A Delsarte–Yudin test of the axes through the vectors with 3 nonzero entries ±1 in 7 dimensions as a ground state of 1/r³ on ℝP⁶

N = 140 undirected axes in ℝ⁷ act as classical particles. Two at an angle θ have the distance r = sin θ. The energy E sums 1/r³ over all 9730 pairs, and E₀ is its minimum. The candidate is the axes through the vectors in ℝ⁷ with 3 entries ±1 and any others 0, normalized.

Bounds are rounded outwards (lower ones down, upper ones up). Unlike other decimals, differences from a bound (also as percentages) use its printed value, and shares of the slack are rounded so that they add up.

A vector that shares j nonzero positions with a given one, i of them with the opposite sign, can be chosen in C(3, j) C(j, i) C(4, 3 − j) 2^(3 − j) ways, and the inner product is (j − 2i)/3. Opposite points share an axis, so the counts at ± each inner product are added and halved.

With t = cos²θ, a pair has f(t) = 1/(1 − t)^(3/2). The zonal polynomials of ℝP⁶ are P₁ = (7t − 1)/6, P₂ = (33t² − 18t + 1)/16, P₃ = (143t³ − 143t² + 33t − 1)/32, P₄ = (4199t⁴ − 6188t³ + 2730t² − 364t + 7)/384, … Decimals are calculated from unrounded values, and then rounded.
t | partners n | f | P₁ | P₂ | P₃ | P₄
0 | 40 | 1 | −1/6 | 1/16 | −1/32 | 7/384
1/9 | 75 | 1.1932427 | −1/27 | −1/27 | 25/729 | −389/19683
4/9 | 24 | 2.4149534 | 19/54 | −13/432 | −1477/23328 | 33239/2519424
So E/N = ½ Σ n f = 93.726042. The candidate's structure factors S_k = 1 + Σ n P_k are S₁ = 0, S₂ = 0, S₃ = 65/81, S₄ = 2465/4374, so it's a 2-design. Any configuration's S_k are sums of squares, and for h = Σ c_k P_k,
2E/N = 140c₀ − h(1) + Σ n (f − h) + Σ_(k≥1) c_k S_k.
A bound needs h ≤ f and c₁, c₂, … ≥ 0.

Interpolating f at its own 0, 1/9, 1/9, 4/9, 4/9 gives Newton coefficients 1, 1.7391842, 2.4697153, 5.5910028, 11.795309, and h = 1.4190038 + 3.8124001 P₁ + 4.8383551 P₂ + 3.3812642 P₃ + 1.0786851 P₄. It proves E₀/N ≥ 92.065, and misses the candidate by (c₃S₃ + c₄S₄)/2 ≈ 1.66.

In an ideal 3-design, the 139 partners would have Σt = 19, Σt² = 17/3, Σt³ = 67/33. Gauss quadrature puts them at the roots of 66t² − 27t + 1, that is at 0.0412, 0.3679, with weights 98.37, 40.63. Let h touch f nearby. The divided differences of f at 1/15, 1/15, 4/11, 4/11 are
order 0: 1.1090339, 1.1090339, 1.96989, 1.96989
order 1: 1.782376, 2.8988009, 4.6433121
order 2: 3.7593901, 5.8743743
order 3: 7.1218853
Newton's products expand as
t − 1/15 = 8/105 + (6/7) P₁
(t − 1/15)² = 52/1575 + (136/385) P₁ + (16/33) P₂
(t − 1/15)²(t − 4/11) = 68/17325 + (68336/825825) P₁ + (1328/5445) P₂ + (32/143) P₃
So h = 1.3969067 + 3.4450704 P₁ + 3.559716 P₂ + 1.5937086 P₃. The slack f − h = (t − 1/15)²(t − 4/11)² f⁽⁴⁾(ξ)/24 is nonnegative, like every derivative of f. Hence E₀/N ≥ (140c₀ − h(1))/2 ≈ (140 × 1.3969067 − 9.9954017)/2, and
92.785 ≤ E₀/N ≤ 93.727.

These bounds differ by 0.942, which is 11% of the 8.62 saved over random positions. Of the slack, 9.8% comes from t = 0, 4.4% from t = 1/9, 17.8% from t = 4/9 and 68.0% from S₃. The candidate is not a ground state: numerical descent reaches a verified E/N ≤ 93.018, which is below the candidate's E/N by 0.708, or 75% of the gap. So 92.785 ≤ E₀/N ≤ 93.018.

Lower degrees give 86.6 (degree 1, contacts at 0.137) and 91.8 (degree 2, contacts at 0, 0.298).